Weighted cluster bounds for the Kondo lattice model on the cross-linked ladder at n = 3/4

Spin-½ electrons move on an infinite one-dimensional lattice with sites A and B in each cell. Each site i also has a localized spin ½, labelled i′. Each cell's bonds, with the far end's cell offset in brackets, are of three types:
  α (legs): A–A(1), B–B(1), with t = 1
  β (rungs): A–B, with t = 0.5
  γ (diagonals): A–B(1), B–A(1), with t = 0.5
Each site has five bonds.

  H = −Σ_bonds t T_ij + Σ_sites J_K S_i·S_i′,

with T_ij = Σ_σ (c†_iσ c_jσ + h.c.), n_i = n_i↑ + n_i↓ and S_i the spin at i. Here J_K = 2. There are n = 3/4 electrons per site, or 3/2 per cell, and e is the ground-state energy per site. How well do clusters of 2 to 5 sites, and stars, bound e from below?

Bounds are rounded outwards (lower ones down, upper ones up), and levels are rounded down unless marked “about”. Unless stated otherwise, gaps and percentages come from the printed numbers.

Single bonds. Sharing each site's terms equally among its bonds writes H − μ Σ n_i, with μ = −2, as a sum of two-site operators h.
  α, 2 per cell: h = −T_12 + 0.4(S_1·S_1′ + S_2·S_2′) + 0.4(n_1 + n_2). With N = 0 to 4 electrons the lowest levels are 0, 0.3 − 0.2√31 ≥ −0.8136, −1.2370, 1.1 − 0.2√31 ≥ −0.0136 and 1.6.
  β, 1 per cell: h = −0.5 T_12 + 0.4(S_1·S_1′ + S_2·S_2′) + 0.4(n_1 + n_2). The levels are 0, 0.3 − 0.1√39 ≥ −0.3245, −0.2907, 1.1 − 0.1√39 ≥ 0.4755 and 1.6.
  γ, 2 per cell: the same h as β.
A cell has ⟨Σ n_i⟩ = 1.5, so e ≥ [2 × (−1.237) − 0.3245 + 2 × (−0.3245) − 2 × 1.5]/2 ≥ −3.2238.

Stars. Give each site its own terms, with μ = −0.8, and half of each of its bonds. Its neighbours then enter through a single orbital 2, with hopping ½√(Σt²).
  Σt² = 2 × 1² + 3 × 0.5², so h = −√0.6875 T_12 + 2 S_1·S_1′ + 0.8 n_1, with lowest levels 0, −1.25, −1.3447, 0.45 − 0.1√201 ≥ −0.9678 and 1.6 for N = 0 to 4.
So e ≥ [2 × (−1.3447) − 0.8 × 1.5]/2 = −1.9447.

Upper bounds come from trial states. Uncorrelated sites, filled at random so as to minimize just the on-site terms, have energy −1.125. A Fermi sea among frozen local spins (hardly any net spin) gives e ≤ −1.3935. Matrix-product states of bond dimension 16, 40 and 100 give e ≤ −1.6612, −1.7247 and −1.7448. A gap is the distance from a lower bound to −1.7448, relative to the energy −1.125 + 1.7448 = 0.6198 gained over the uncorrelated sites.

Anderson's clusters. Averaging a ground state over the lattice's symmetries keeps its energy and gives equivalent terms equal means. All sites are equivalent. So if a cluster operator h has the same total coefficient, for each type of term, as one cell of H − μ Σ n_i, then 2e − 1.5μ = ⟨h⟩, which is at least the lowest level λ of h over all sectors of particle number and Sᶻ. Each bound has its own best μ, and a cluster's means refer to a mixture of the lowest states of h with the right density. The table gives the lower bound on e when each total is shared equally, and when the shares are optimized. Sites are named by position, so B1 is site B of cell 1.
row | sites | shape | bonds | largest sector | equal weights | optimized | gap | seconds
(a) | A0 B0 A1 | triangle | 1α 1β 1γ | 56 | −2.6289 | −2.5253 | 126% | 0.1
(b) | A0 B0 A1 B1 | complete graph | 2α 2β 2γ | 346 | −2.1903 | −2.1903 | 72% | 0.1
(c) | A0 B0 A1 B1 A2 | five triangles | 3α 2β 3γ | 2252 | −2.0303 | −1.9608 | 35% | 4
No row reaches the star bound.

Number the sites as listed, from 1. Row (a) has bonds α 13, β 12, γ 23. In its certificate, at μ = −0.78, h is the sum over rows of the coefficient times the average of the operators.
operators | equal share | mean at equal shares (uncertified) | optimized coefficient, rounded
S_i·S_i′, total 4:
  S_1·S_1′ | 1/3 | −0.19 | 1.45
  S_2·S_2′ | 1/3 | −0.24 | 0.47
  S_3·S_3′ | 1/3 | −0.12 | 2.08
n_i, total 1.56:
  n_1 | 1/3 | 0.84 | 0.73
  n_2 | 1/3 | 0.53 | −0.27
  n_3 | 1/3 | 0.88 | 1.1
The terms that leave no choice add −2 T_13 − 0.5 T_12 − T_23.
With 0, 1, 2, … electrons the lowest levels are about 0.00, −2.60, −3.880, −3.882, −3.32, −0.95, 3.12. The proved minimum gives e ≥ [−3.8816 − 0.78 × 1.5]/2 = −2.5258. A separate certificate, not shown, has less rounded coefficients, and its own minimum over all particle numbers gives −2.5253. Equal weights let ⟨n_3⟩ exceed ⟨n_2⟩ by 0.35, and the optimum brings both to about 0.75.

Reweighting (a) gains 0.1036, or 12% of its gap at equal weights. By the unrounded bounds of separate runs, reweighting only n_i gives 34% of that gain and only S_i·S_i′ gives 9%.

The gap 0.7805 of (a) splits among the terms of H by the difference of their uncertified means:
term | coefficient per site | mean in the bound | in the best trial state | part of the gap
T_ij on α bonds | −1 | 1.3311 | 0.6465 | 0.685
T_ij on β bonds | −0.25 | 1.0018 | 0.4147 | 0.147
T_ij on γ bonds | −0.5 | 1.1526 | 0.3292 | 0.412
S_i·S_i′ | 2 | −0.1837 | −0.4151 | −0.463

Result: −1.9447 ≤ e ≤ −1.7448, a gap of 32%. The lower bound comes from the stars, as worked above. The best mean-field energy found, −1.3935, is too high by 0.3513 to 0.5512.